Shooting with a truncated series for a Coulomb-plus-quadratic potential in two dimensions

(a) A particle in two dimensions has H = −∇² + V with V = r²/10 − 4/r (ħ²/2m = 1). E₀ is its lowest energy. Enclose E₀ with a few terms of a Taylor series.
(b) As in (a), with V = r²/10 − 10/r.
(c) As in (a), with V = r²/10 − 16/r.

(a) The ground state has no node, so work among radial states. Here ∇²ψ = ψ″ + ψ′/r, with weight r.

Solve (H − E)Pφ = 0 by a series P = Σcₙrⁿ with c₀ = 1, and cut it off, leaving (H − E)Pφ = Rφ. If P > 0 and R ≥ 0, Barta's inequality gives E₀ ≥ E. If R ≤ 0 up to a first zero of P, then Pφ cut off there is a trial state, and E₀ ≤ E.

With E = −16 and φ = e^(−4r), n²cₙ = (8n − 8)cₙ₋₁ + (1/10)cₙ₋₄. So c₁ = 0 and c₂ = 0/4 = 0. Stopping there,
  P = 1 > 0
  R = r²/10 ≥ 0
so E₀ ≥ −16.

With E = −159/10 and φ = e^(−4r), n²cₙ = (8n − 8)cₙ₋₁ − (1/10)cₙ₋₂ + (1/10)cₙ₋₄. So c₁ = 0 and c₂ = (−1/10)/4 = −1/40. Stopping there,
  P(8) = 1 − 8/5 < 0
  −R = r⁴/400 − 41r²/400 + 2r/5 = r(r − 4)²(r/400 + 1/50) + 7r²/400 + 2r/25 ≥ 0 up to r = 8
so E₀ ≤ −159/10 = −15.9.

So −16.000 ≤ E₀ ≤ −15.900, a gap of 0.63% of the kinetic energy (16.0). Numerically (uncertified) E₀ ≈ −15.9906. On the same scale the lower bound misses it by 0.059%, and the upper by 0.57%.

(b) With E = −100 and φ = e^(−10r), n²cₙ = (20n − 20)cₙ₋₁ + (1/10)cₙ₋₄. So c₁ = 0 and c₂ = 0/4 = 0. Stopping there,
  P = 1 > 0
  R = r²/10 ≥ 0
so E₀ ≥ −100.

With E = −999/10 and φ = e^(−10r), n²cₙ = (20n − 20)cₙ₋₁ − (1/10)cₙ₋₂ + (1/10)cₙ₋₄. So c₁ = 0 and c₂ = (−1/10)/4 = −1/40. Stopping there,
  P(8) = 1 − 8/5 < 0
  −R = r⁴/400 − 41r²/400 + r = r(r − 4)²(r/400 + 1/50) + 7r²/400 + 17r/25 ≥ 0 up to r = 8
so E₀ ≤ −999/10 = −99.9.

So −100.000 ≤ E₀ ≤ −99.900, a gap of 0.10% of the kinetic energy (100). Numerically (uncertified) E₀ ≈ −99.9985. On the same scale the lower bound misses it by 0.0015%, and the upper by 0.099%.

(c) With E = −2561/10 and φ = e^(−16r), n²cₙ = (32n − 32)cₙ₋₁ + (1/10)cₙ₋₂ + (1/10)cₙ₋₄. So c₁ = 0 and c₂ = (1/10)/4 = 1/40. Stopping there,
  P = r²/40 + 1 > 0
  R = r⁴/400 + 41r²/400 + 8r/5 ≥ 0
so E₀ ≥ −2561/10 = −256.1.

With E = −2559/10 and φ = e^(−16r), n²cₙ = (32n − 32)cₙ₋₁ − (1/10)cₙ₋₂ + (1/10)cₙ₋₄. So c₁ = 0 and c₂ = (−1/10)/4 = −1/40. Stopping there,
  P(8) = 1 − 8/5 < 0
  −R = r⁴/400 − 41r²/400 + 8r/5 = r(r − 4)²(r/400 + 1/50) + 7r²/400 + 32r/25 ≥ 0 up to r = 8
so E₀ ≤ −2559/10 = −255.9.

So −256.100 ≤ E₀ ≤ −255.900, a gap of 0.078% of the kinetic energy (256). Numerically (uncertified) E₀ ≈ −255.9994. On the same scale the lower bound misses it by 0.039%, and the upper by 0.039%.